Bounds on the magnetization curve of the spin-1/2 Heisenberg antiferromagnet on a modulated simple cubic lattice, J = (1, 3/4, 1/3, 1)

Spins 1/2 sit on an infinite simple cubic lattice with a periodic pattern of couplings. Its 3D cell has eight sites (A1 to A4, B1 to B4), and B3(0,0,1) is B3 shifted by (0,0,1) cells. Each cell's 24 bonds form four symmetry classes:
class 1, J₁ = 1: A1–A2, A1–A3, A2–A4, A3–A4 (making squares)
class 2, J₂ = 3/4: B1–B3, B1–B3(0,0,1), B1–B4, B1–B4(0,−1,0), B2–B3, B2–B3(0,1,0), B2–B4, B2–B4(0,0,−1) (making sheets)
class 3, J₃ = 1/3: A1–A2(0,1,0), A1–A3(0,0,1), A2–A4(0,0,1), A3–A4(0,1,0) (making squares)
class 4, J₄ = 1: A1–B3(−1,1,0), A1–B4, A2–B1, A2–B2(−1,0,0), A3–B1(−1,1,−1), A3–B2, A4–B3, A4–B4(−1,0,−1) (making chains)
H = Σ J Sᵢ·Sⱼ − h Σ Sᶻᵢ counts each bond once, with ħ = 1. Bound the ground-state energy per site e at every h ≥ 0, and the field h* at which all spins become polarized.

Decimal bounds and ranges are rounded outwards (lower ends down, upper ends up). Gaps and the trial energy's size come from the rounded bounds.

Let c₁, c₂, c₃, c₄ be the mean of ⟨S·S⟩ over each class, and m that of ⟨Sᶻ⟩, which by site letter is m = (1/2)m(A) + (1/2)m(B). Then e = (1/2)c₁ + (3/4)c₂ + (1/6)c₃ + c₄ − hm. A piece with total spin T has Tᶻ ≤ T, so any rising line under its levels, plotted against T, is an operator inequality in Tᶻ. Averaged over the piece's symmetry copies, it holds for these means in any state. S₁, S₂, … are a piece's spins as listed, and a sum of spins shares its letter with its quantum number.

The bond A1–A2 has levels −3/4, 1/4 at T = 0, 1, so c₁ ≥ max[−3/4, 2m(A) − 3/4].
The bond B1–B3 likewise gives c₂ ≥ max[−3/4, 2m(B) − 3/4].
The bond A1–A2(0,1,0) likewise gives c₃ ≥ max[−3/4, 2m(A) − 3/4].
The bond A1–B3(−1,1,0) likewise gives c₄ ≥ max[−3/4, m(A) + m(B) − 3/4].
(a) On the square {A1, B1, A2, B4} (opposite corners first), K = S₁+S₂, L = S₃+S₄ and T = K+L give K·L = (1/2)T(T+1) − (1/2)L(L+1) − (1/2)K(K+1). Its lowest level for each T is −2, −1, 1 at T = 0, 1, 2, and Tᶻ averages to 2m(A) + 2m(B). So
  c₁ + c₂ + 2c₄ ≥ max[−2, 2m(A) + 2m(B) − 2, 4m(A) + 4m(B) − 3].
(b) On the six-arm star {B1, A2, B3, B4, B3(0,0,1), B4(0,−1,0), A3(1,−1,1)}, K = S₂+…+S₇ and T = S₁+K give S₁·K = (1/2)T(T+1) − (1/2)K(K+1) − 3/8. Its lowest level for each T is −1, −3/2, −2, 3/2 at T = 1/2, 3/2, 5/2, 7/2, and Tᶻ averages to 2m(A) + 5m(B). So
  4c₂ + 2c₄ ≥ max[−2, 7m(A) + (35/2)m(B) − 43/4].
(c) The six-arm star {A1, A2, A3, B4, A2(0,1,0), A3(0,0,1), B3(−1,1,0)} has the levels of (b), and Tᶻ averages to 5m(A) + 2m(B). So
  2c₁ + 2c₃ + 2c₄ ≥ max[−2, (35/2)m(A) + 7m(B) − 43/4].
(d) On the four-arm star {A1, A2, A3, B4, B3(−1,1,0)}, K = S₂+S₃+S₄+S₅ and T = S₁+K give S₁·K = (1/2)T(T+1) − (1/2)K(K+1) − 3/8. Its lowest level for each T is −1, −3/2, 1 at T = 1/2, 3/2, 5/2, and Tᶻ averages to 3m(A) + 2m(B). So
  2c₁ + 2c₄ ≥ max[−3/2, (15/2)m(A) + 5m(B) − 21/4].

Minimizing e under these, with c₁ ≤ 1/4, c₂ ≤ 1/4, c₃ ≤ 1/4, c₄ ≤ 1/4, |m(A)| ≤ 1/2 and |m(B)| ≤ 1/2, gives a broken line:
h | optimal c₁, c₂, c₃, c₄ | optimal m(A), m(B) | e ≥
0 to 1/4 | 0, −1/8, −1/4, −3/4 | 1/4, −1/4 | −85/96
1/4 to 1 | −1/4, −1/4, −1/4, −1/2 | 1/4, 0 | −41/48 − (1/8)h
1 to 4/3 | −1/2, −3/8, −1/4, −1/4 | 1/8, 3/16 | −79/96 − (5/32)h
4/3 to 8/3 | −3/8, −3/8, −3/8, −1/4 | 3/16, 3/16 | −25/32 − (3/16)h
8/3 to 55/12 | −1/8, −3/8, −1/8, −1/4 | 5/16, 3/16 | −59/96 − (1/4)h
55/12 to 5 | 1/4, −9/20, 1/4, −1/10 | 1/2, 3/20 | −13/48 − (13/40)h
above 5 | 1/4, 1/4, 1/4, 1/4 | 1/2, 1/2 | 29/48 − (1/2)h
As e is concave in h, and its slope is at least −1/2, only the corners need proof, each by a positive combination of the inequalities. For example:
  h = 0: e = (1/8)c₄ + (3/8)(2c₂ + c₄) + (1/6)(c₁ + c₃ + c₄) + (1/3)(c₁ + c₄) ≥ −3/32 − 3/8 − 1/6 − 1/4 = −85/96
  h = 4/3: e = (1/48)(c₁ − 2m(A)) + (1/48)(c₂ − 2m(B)) + (5/16)(c₁ + c₂ + 2c₄ − 2m(A) − 2m(B)) + (5/24)(2c₂ + c₄) + (1/6)(c₁ + c₃ + c₄) ≥ −1/64 − 1/64 − 5/8 − 5/24 − 1/6 = −33/32
  h = 5: e = (1/6)(−m(A)) + (1/2)(c₁ − 2m(A)) + (3/4)(c₂ − 2m(B)) + (1/6)(c₃ − 2m(A)) + (c₄ − m(A) − m(B)) ≥ −1/12 − 3/8 − 9/16 − 1/8 − 3/4 = −91/48

Trial states give upper bounds. In the cone state the spins have azimuth 0° at A1, 180° at A2, 180° at A3, 0° at A4, 0° at B1, 0° at B2, 180° at B3, 180° at B4 in every cell, and one polar angle θ. So e ≤ −(29/48) sin²θ + (29/48) cos²θ − (1/2)h cos θ, which is least at cos θ = (6/29)h, up to 1.
State 1 has A1, A4, B1 and B2 down and the rest up: c₁ = −1/4, c₂ = −1/4, c₃ = −1/4, c₄ = −1/4 and m = 0, so e ≤ −29/48.
State 2 has all spins up: c₁ = 1/4, c₂ = 1/4, c₃ = 1/4, c₄ = 1/4 and m = 1/2, so e ≤ 29/48 − (1/2)h.

The pieces are added one at a time below. Gaps are relative to 0.604, the size of the trial energy at h = 0. The last column is what the inequalities allow once e is at most the trial energy, before that is rounded.
h | e ≥ from bonds | with (a) | with (b) | with (c) | with (d) | e ≤ | gap | m over its saturated value
0 | −1.813 | −1.313 | −1.188 | −1.021 | −0.886 | −0.604 (state 1) | 47% | ≤ 0.51
1 | −1.813 | −1.313 | −1.188 | −1.021 | −0.980 | −0.655 (cone) | 54% | ≤ 0.62
2 | −1.813 | −1.313 | −1.219 | −1.157 | −1.157 | −0.811 (cone) | 57% | ≤ 0.73
3 | −1.813 | −1.396 | −1.365 | −1.365 | −1.365 | −1.069 (cone) | 49% | 0.13 to 0.83
4 | −1.813 | −1.646 | −1.615 | −1.615 | −1.615 | −1.431 (cone) | 30% | 0.30 to 0.93

Above h = 5 the lower bound equals the polarized state's energy, so h* ≤ 5. The cone is lower than that state up to h = 29/6. Small tilts εu, with u = −4, 4, 4, −4, −5, −5, 5, 5 on A1, A2, A3, A4, B1, B2, B3, B4, do better. As Σ(uᵢ − uⱼ)² is 256, 800, 256 and 648 by class, they change a cell's energy by ε²/2 times hΣSᵢuᵢ² − ΣJSᵢSⱼ(uᵢ − uⱼ)² = 82h − 1192/3, which is negative for h < 596/123. So 4.845 ≤ h* ≤ 5.000.